Boundary terms in a cluster bound for the attractive Hubbard model on a two-dimensional net with triangles, four-rings and three sites per cell at n = 7/9

Spin-½ electrons move on an infinite two-dimensional lattice with sites A, B and C in each cell. Each cell's bonds, with the far end's cell offset in brackets, are of four types:
  α: A–B, A–B(1,0)
  β: B–C, B–C(1,1)
  γ: A–A(1,1)
  δ: B–B(1,1)
Coordination numbers are 4 for A, 6 for B, and 2 for C.

  H = −Σ_bonds t T_ij + Σ_sites U d_i,

with T_ij = Σ_σ (c†_iσ c_jσ + h.c.), n_i = n_i↑ + n_i↓ and d_i = n_i↑ n_i↓. Here t = 1 and U = −2. There are n = 7/9 electrons per site, or 7/3 per cell, and e is the ground-state energy per site.

Take the cluster A00 B00 C00 A11 B11 C11, with sites numbered 1 to 6 in that order. Sites are named by position, so B10 is site B of cell (1,0). Which equalities between the means of equivalent operators raise its lower bound on e most, once the weights of H's own terms are optimized?

Bounds are rounded outwards (lower ones down, upper ones up). Gaps and percentages come from the printed numbers.

Averaging a ground state over the lattice's symmetries keeps its energy and gives equivalent terms equal means. So if a cluster operator h has the same total coefficient, for each type of term, as one cell of H − μ Σ n_i, then 3e − (7/3)μ = ⟨h⟩, which is at least the lowest level λ of h over all sectors of particle number and Sᶻ. Each bound has its own best μ, and a cluster's means refer to a mixture of the lowest states of h with the right density. The cluster has the bonds α 12 45, β 23 26 56, γ 14, δ 25. Equal weights give
  h = −(T_12 + T_14 + T_25 + T_45) − (2/3)(T_23 + T_26 + T_56) − (d_1 + d_2 + d_3 + d_4 + d_5 + d_6) − μ[0.5(n_1 + n_2 + n_3 + n_4 + n_5 + n_6)],
and e ≥ −2.3674 at μ ≈ −1.40. The largest sector has 400 states. Some of the means that should agree are (uncertified)
  d_1 0.225, d_4 0.354;
  d_2 0.235, d_5 0.147;
  d_3 0.156, d_6 0.185;
  T_12 0.504, T_45 0.710;
  T_23 0.968, T_26 1.111, T_56 0.987;
  n_1 0.808, n_4 1.095;
  n_2 0.887, n_5 0.654;
  n_3 0.518, n_6 0.706.
The optimized weights, at μ = −1.46, round to
  h = −1.16 T_12 − 0.84 T_45 − 0.69 T_23 − 0.81 T_26 − 0.5 T_56 − T_14 − T_25 − 0.67 d_1 − 1.33 d_4 − 2.04 d_2 + 0.04 d_5 − 0.21 d_3 − 1.79 d_6 + 0.53 n_1 + 0.93 n_4 + 1.45 n_2 + 0.01 n_5 + 0.34 n_3 + 1.12 n_6.
With 0, 1, 2, … electrons the lowest levels are about 0.00, −1.56, −3.34, −3.33, −3.610, −3.574, −3.616, −3.16, −2.88, −1.91, −1.26, 0.93, 2.76. The proved minimum gives e ≥ [−3.6160 − 1.46 × 7/3]/3 ≥ −2.3409. A separate certificate, not shown, has less rounded coefficients, and its own minimum over all particle numbers gives −2.3396.

Upper bounds come from trial states. Uncorrelated sites, filled at random so as to minimize just the on-site terms, have energy −7/9. A BCS state (on-site pair amplitudes up to 0.18) gives e ≤ −1.9057. Separate strips holding 7/8 of the bonds, in matrix-product states of bond dimension 50, give e ≤ −1.7872. A gap is the distance from a lower bound to −1.9057, relative to the energy −7/9 + 1.9057 ≈ 1.1279 gained over the uncorrelated sites.

If operators F and G are equivalent in the lattice, a multiple of F − G may be added to h, and the best one forces ⟨F⟩ = ⟨G⟩. We write X_ij = Σ_σ (c†_iσ c_jσ + h.c.) n_i,−σ, Y_ij = Σ_σ (c†_iσ c_jσ + h.c.)(n_i,−σ − n_j,−σ)² and R_kij = c†_k↑ c†_k↓ (c_i↓ c_j↑ + c_j↓ c_i↑) + h.c. For the five types of operator whose means disagree most, among simple ones on up to three orbitals, imposing just the most violated relation gives
  T_13 − T_46, with mean 0.415: e ≥ −2.3244;
  n_6 T_13 − n_3 T_16, with mean 0.323: e ≥ −2.3323;
  n_2 T_13 − n_5 T_46, with mean 0.279: e ≥ −2.3329;
  Y_13 − Y_46, with mean 0.249: e ≥ −2.3290;
  X_13 − X_16, with mean 0.233: e ≥ −2.3293.
Each step below makes such trials and keeps the best, reoptimizing all coefficients. An arrow is a translation, and ~ another symmetry.
step | F | G | their sites | ⟨F⟩, ⟨G⟩ before | both after | lower bound | its rise as a share of the starting gap
1 | T_13 | T_46 | A00 C00 → A11 C11 | −0.026, −0.441 | −0.265 | −2.3244 | 3.5%
2 | R_623 | R_326 | C11 B00 C00 ~ C00 B00 C11 | 0.274, 0.177 | 0.209 | −2.3219 | 0.6%
3 | R_256 | R_526 | B00 B11 C11 ~ B11 B00 C11 | 0.300, 0.221 | 0.259 | −2.3197 | 0.5%
4 | R_213 | R_546 | B00 A00 C00 → B11 A11 C11 | 0.175, 0.111 | 0.149 | −2.3178 | 0.4%
5 | R_123 | R_126 | A00 B00 C00 ~ A00 B00 C11 | −0.001, −0.065 | −0.032 | −2.3164 | 0.3%
6 | R_512 | R_245 | B11 A00 B00 ~ B00 A11 B11 | 0.071, 0.009 | 0.038 | −2.3151 | 0.3%
7 | R_312 | R_645 | C00 A00 B00 → C11 A11 B11 | −0.056, −0.117 | −0.075 | −2.3142 | 0.2%
8 | n_1 n_2 n_3 | n_4 n_5 n_6 | A00 B00 C00 → A11 B11 C11 | 0.230, 0.181 | 0.217 | −2.3135 | 0.2%
9 | X_24 | X_51 | B00 A11 ~ B11 A00 | −0.024, −0.065 | −0.036 | −2.3130 | 0.1%
10 | R_145 | R_412 | A00 A11 B11 ~ A11 A00 B00 | 0.078, 0.042 | 0.058 | −2.3125 | 0.1%
11 | X_46 | X_16 | A11 C11 ~ A00 C11 | −0.158, −0.187 | −0.171 | −2.3122 | 0.1%
12 | R_123 | R_456 | A00 B00 C00 → A11 B11 C11 | −0.027, −0.054 | −0.032 | −2.3119 | 0.1%
13 | X_23 | X_56 | B00 C00 → B11 C11 | 0.431, 0.407 | 0.430 | −2.3114 | 0.1%
14 | R_645 | R_612 | C11 A11 B11 ~ C11 A00 B00 | −0.081, −0.107 | −0.086 | −2.3111 | 0.1%
15 | n_1 n_3 | n_1 n_6 | A00 C00 ~ A00 C11 | 0.502, 0.478 | 0.489 | −2.3109 | 0.05%

Optimizing the weights of H's terms imposes 9 relations and gives −2.3396. Whole families, with S_i the spin at i, P_ij = c†_i↑ c†_i↓ c_j↓ c_j↑ + h.c. and S_ij = ½ c†_i σ c_j + h.c. (σ being the Pauli matrices), add to that:
family | more relations | lower bound | share of that gap closed
+ X_ij | 15 | −2.3156 | 5.5%
+ R_kij | 19 | −2.3173 | 5.1%
+ n_k T_ij | 19 | −2.3220 | 4.1%
+ S_k·S_ij | 19 | −2.3227 | 3.9%
+ T_ij | 3 | −2.3242 | 3.5%
+ d_k T_ij | 19 | −2.3246 | 3.5%
+ Y_ij | 6 | −2.3252 | 3.3%
+ n_k S_i·S_j | 19 | −2.3298 | 2.3%
+ d_k S_i·S_j | 19 | −2.3319 | 1.8%
+ S_i·S_j | 6 | −2.3329 | 1.5%
+ n_k n_i n_j | 5 | −2.3349 | 1.1%
+ n_i d_j | 15 | −2.3354 | 1.0%
+ P_ij | 6 | −2.3355 | 0.9%
+ n_i n_j | 6 | −2.3365 | 0.7%
+ d_i d_j | 6 | −2.3374 | 0.5%
+ the families on up to two orbitals together | 63 | −2.3099 | 6.8%
The first eight families' largest mismatches at the optimized weights are X_13 −0.016 against X_16 −0.249; R_312 0.008 against R_645 −0.144; n_6 T_13 0.107 against n_3 T_16 −0.216; S_6·S_45 0.064 against S_3·S_12 −0.006; T_13 −0.026 against T_46 −0.441; d_6 T_13 0.048 against d_3 T_16 −0.063; Y_13 −0.010 against Y_46 −0.259; n_1 S_2·S_4 −0.008 against n_4 S_1·S_5 −0.032.
The last row took 3 s from a warm start, and the 15 chosen relations reach 97% of its gain over their starting point.

The gap 0.4042 of the best bound splits among the terms of H by the difference of their uncertified means:
term | coefficient per site | mean in the bound | in the best trial state | part of the gap
d_i on A | −2/3 | 0.3057 | 0.2447 | 0.0407
d_i on B | −2/3 | 0.2134 | 0.2082 | 0.0035
d_i on C | −2/3 | 0.1083 | 0.0969 | 0.0076
T_ij on α bonds | −2/3 | 0.6241 | 0.5785 | 0.0304
T_ij on β bonds | −2/3 | 0.9796 | 0.9222 | 0.0383
T_ij on γ bonds | −1/3 | 1.5302 | 0.9560 | 0.1914
T_ij on δ bonds | −1/3 | 0.9371 | 0.6601 | 0.0923

Result: −2.3099 ≤ e ≤ −1.9057, a gap of 36%. The lower bound comes from adding the families on up to two orbitals together, by a separate certificate that is not shown.